An infinite buckled honeycomb sheet of SnS, with a cell of 7.4 bohr and model ions

The sheet has two axes of 7.4 bohr at 120°, and each cell holds Sn at (1/3, 2/3, 0.7) and S at (2/3, 1/3, −0.7), given as two fractions of those axes and a height z in bohr. The atoms are clamped model ions, with Z = 4, r_c = 1.1 for Sn, and Z = 6, r_c = 0.8 for S. They repel as point charges, and attract an electron by −Z[erf(2r/r_c + 2) + erf(2r/r_c − 2)]/2r. Electrons, N = 10 per cell, move in all of three-dimensional space with kinetic energy p²/2 and repulsion 1/r (atomic units). Bound the ground-state energy per cell, e, in the limit of large periodic supercells. Then do the same for a second geometry (checkerboard sheet), with N = 10. That sheet has two perpendicular axes of 6.5 bohr, and each cell holds Sn at (0, 0, 0) and S at (1/2, 1/2, 0), given as two fractions of those axes and a height z in bohr.

Bounds are rounded outwards (lower ones down, upper ones up). Gaps, percentages and bounds on energy differences come from the printed numbers.

From below. Replace the repulsion by erf(r/s)/r with s = 1.5, which is smaller and has a positive Fourier transform. Its energy then lies above its tangent at any reference charge (Onsager). Neutralize each ion by Gaussian clouds ∝ exp(−r²/w²), with the charges Sn 4 (w = 2.4); S 6 (w = 1.6). The electrons become independent, and a cloud of charge q adds q erf(r/√(w² + s²))/r to its ion's potential, which makes it short-ranged:

r | 0.4 | 0.9 | 2 | 3 | 4
Sn | 1.2 | 0.19 | −0.61 | −0.18 | −0.046
S | 1.9 | −1.3 | −0.59 | −0.11 | −0.015

The constants per cell are −N/(s√π) = −3.761 for the electrons' self-energy, −9.914 for the clouds', and 0.843 from the leftover repulsions Σqq′ erfc(d/√(w² + w′² + s²))/d between sites at distance d. They come from these pairs, at unrounded d:

pair | d | number per cell | energy
Sn–S | 4.496 | 3 | 0.809
Sn–Sn | 7.400 | 3 | 0.031
S–S | 7.400 | 3 | 0.002
Sn–S | 8.659 | 3 | 0.001
others | – | – | 1×10⁻⁵

Neumann walls can only lower the levels, so cut space at a centred slab of thickness 13. Outside it the potential exceeds −0.0027, so nothing there lies below the Fermi level, −0.0436. Each screened ion's potential is negative from the walls on, so adding its mirror images lowers the potential inside and makes it periodic. Those bands are certified with 2004 cosine and plane waves, where a Schur complement for the others costs 0.0048, and on 81 k-points, where concavity in k costs 0.020. With both allowances they sum to at least −3.012, and the occupied ones, with all but the farthest waves' part of that complement, are:

band | near k = 0 | sampled range | electrons | energy
1 | −0.689 | −0.689 to −0.667 | 2 | −1.349
2 | −0.243 | −0.353 to −0.243 | 2 | −0.653
3 | −0.209 | −0.281 to −0.209 | 2 | −0.486
4 | −0.209 | −0.213 to −0.172 | 2 | −0.384
5 | −0.122 | −0.122 to −0.044 | 2 | −0.120
The energies total −2.992. Concavity, the farthest waves and rounding take off another 0.020.

From above. Take Bloch orbitals that vanish on the walls (1883 waves, periodic parts frozen around each of 25 k-points). Confining the electric field to the slab can only raise its energy (Thomson), which bounds the electrostatics by an Ewald sum over mirror images, whose cores only repel. The freezing damps exchange at separation r by no more than a factor 1 − (r/17)², and what lies beyond is negative and dropped.

trial state | kinetic | ions and Hartree ≤ | exchange ≤ | e ≤ | time
unpolarized | 4.632 | −14.740 | −2.813 | −12.92 | 9 s

The lower bound depends on the clouds as follows, each with its own s. The sums list the three constants in the order above, and gaps are relative to the trial state's exchange energy.

clouds | s | constants + bands | e ≥ | gap to −12.92, over 2.813 | time
points (w = 0) | 2.4 | −2.351 − 12.224 + 0.129 − 3.313 | −17.76 | 172% | 14 s
Sn 4 (w = 2.4); S 6 (w = 1.6) | 1.5 | −3.761 − 9.914 + 0.843 − 3.012 | −15.85 | 104% | 12 s

At fixed clouds, s trades two losses, measured here in the best trial state: the dropped repulsion erfc(r/s)/r, mirror images included, and the energy of the density's fluctuations about its mean.

s | dropped repulsion | fluctuations | constants + bands | e ≥
0.68 | 0.234 | 5.69 | −8.297 − 11.204 + 0.528 − 0.742 | −19.72
1 | 0.513 | 3.21 | −5.642 − 10.761 + 0.618 − 1.249 | −17.04
1.5 | 1.16 | 1.64 | −3.761 − 9.914 + 0.843 − 3.012 | −15.85
1.9 | 1.84 | 1.07 | −2.969 − 9.195 + 1.107 − 5.069 | −16.13
2.2 | 2.42 | 0.811 | −2.564 − 8.668 + 1.358 − 6.774 | −16.65

The walls can also be moved in. The spreads are the electrons' uncertified rms z.

slab | potential outside ≥ | e ≥ (Neumann) | spread | e ≤ (Dirichlet) | spread
8 | −0.13 | −16.05 | some at the floor | −12.73 | 1.41
11 | −0.014 | −15.86 | 1.61 | −12.90 | 1.55
13 | −0.0027 | −15.85 | 1.59 | −12.92 | 1.59

So −15.85 ≤ e ≤ −12.92, a gap of 0.293 per electron. Per cell it is 104% of the trial exchange energy and 23% of the upper bound's size. Narrowing the slab to 8 costs 0.20 below and 0.19 above, and there the proved floor outside, which is not sharp, limits the Fermi level. At s = 1.5 the two losses make up 39.6% and 56.0% of the gap, and the band sum's allowances 0.8%, which leaves 3.6% for the rest.

The second sheet. With s = 1.5 and the clouds Sn 4 (w = 2.4); S 6 (w = 1.6), the pair terms include 0.952 from 4 Sn–S at 4.596, 0.065 from 2 Sn–Sn at 6.500, 0.008 from 2 S–S at 6.500 and 0.002 from 2 Sn–Sn at 9.192. In a slab of 12, the floor outside is −0.0020 and the bands fill to −0.0293:

band | parity | near k = 0 | sampled range | electrons | energy
1 | even in z | −0.720 | −0.720 to −0.669 | 2 | −1.391
2 | even in z | −0.256 | −0.415 to −0.256 | 2 | −0.726
3 | even in z | −0.239 | −0.350 to −0.203 | 2 | −0.530
4 | even in z | −0.154 | −0.236 to −0.004 | 1.9 | −0.188
5 | odd in z | −0.227 | −0.227 to −0.145 | 2 | −0.371
6 | odd in z | 0.051 | −0.033 to 0.055 | 0.1 | −0.003
The energies total −3.209. Concavity, the farthest waves and rounding take off another 0.030.

trial state | kinetic | ions and Hartree ≤ | exchange ≤ | e ≤ | time
unpolarized | 4.639 | −14.713 | −2.792 | −12.86 | 11 s

clouds | s | constants + bands | e ≥ | gap to −12.86, over 2.792 | time
points (w = 0) | 2.3 | −2.453 − 12.756 + 0.099 − 2.770 | −17.88 | 180% | 2 s
Sn 4 (w = 2.4); S 6 (w = 1.6) | 1.5 | −3.761 − 9.914 + 1.027 − 3.239 | −15.89 | 109% | 3 s

s | dropped repulsion | fluctuations | constants + bands | e ≥
0.68 | 0.234 | 5.71 | −8.297 − 11.204 + 0.631 − 0.806 | −19.68
1 | 0.517 | 3.23 | −5.642 − 10.761 + 0.744 − 1.349 | −17.01
1.5 | 1.20 | 1.66 | −3.761 − 9.914 + 1.027 − 3.239 | −15.89
1.9 | 1.93 | 1.09 | −2.969 − 9.195 + 1.363 − 5.440 | −16.25
2.2 | 2.57 | 0.832 | −2.564 − 8.668 + 1.687 − 7.276 | −16.83

slab | potential outside ≥ | e ≥ (Neumann) | spread | e ≤ (Dirichlet) | spread
7 | −0.14 | −16.11 | some at the floor | −12.66 | 1.19
10 | −0.012 | −15.90 | 1.34 | −12.85 | 1.35
12 | −0.0020 | −15.89 | 1.33 | −12.86 | 1.42

So −15.89 ≤ e ≤ −12.86, a gap of 0.303 per electron. Per formula unit, the second energy minus the first lies between −2.97 and 2.99, though the upper bounds alone differ by 0.06.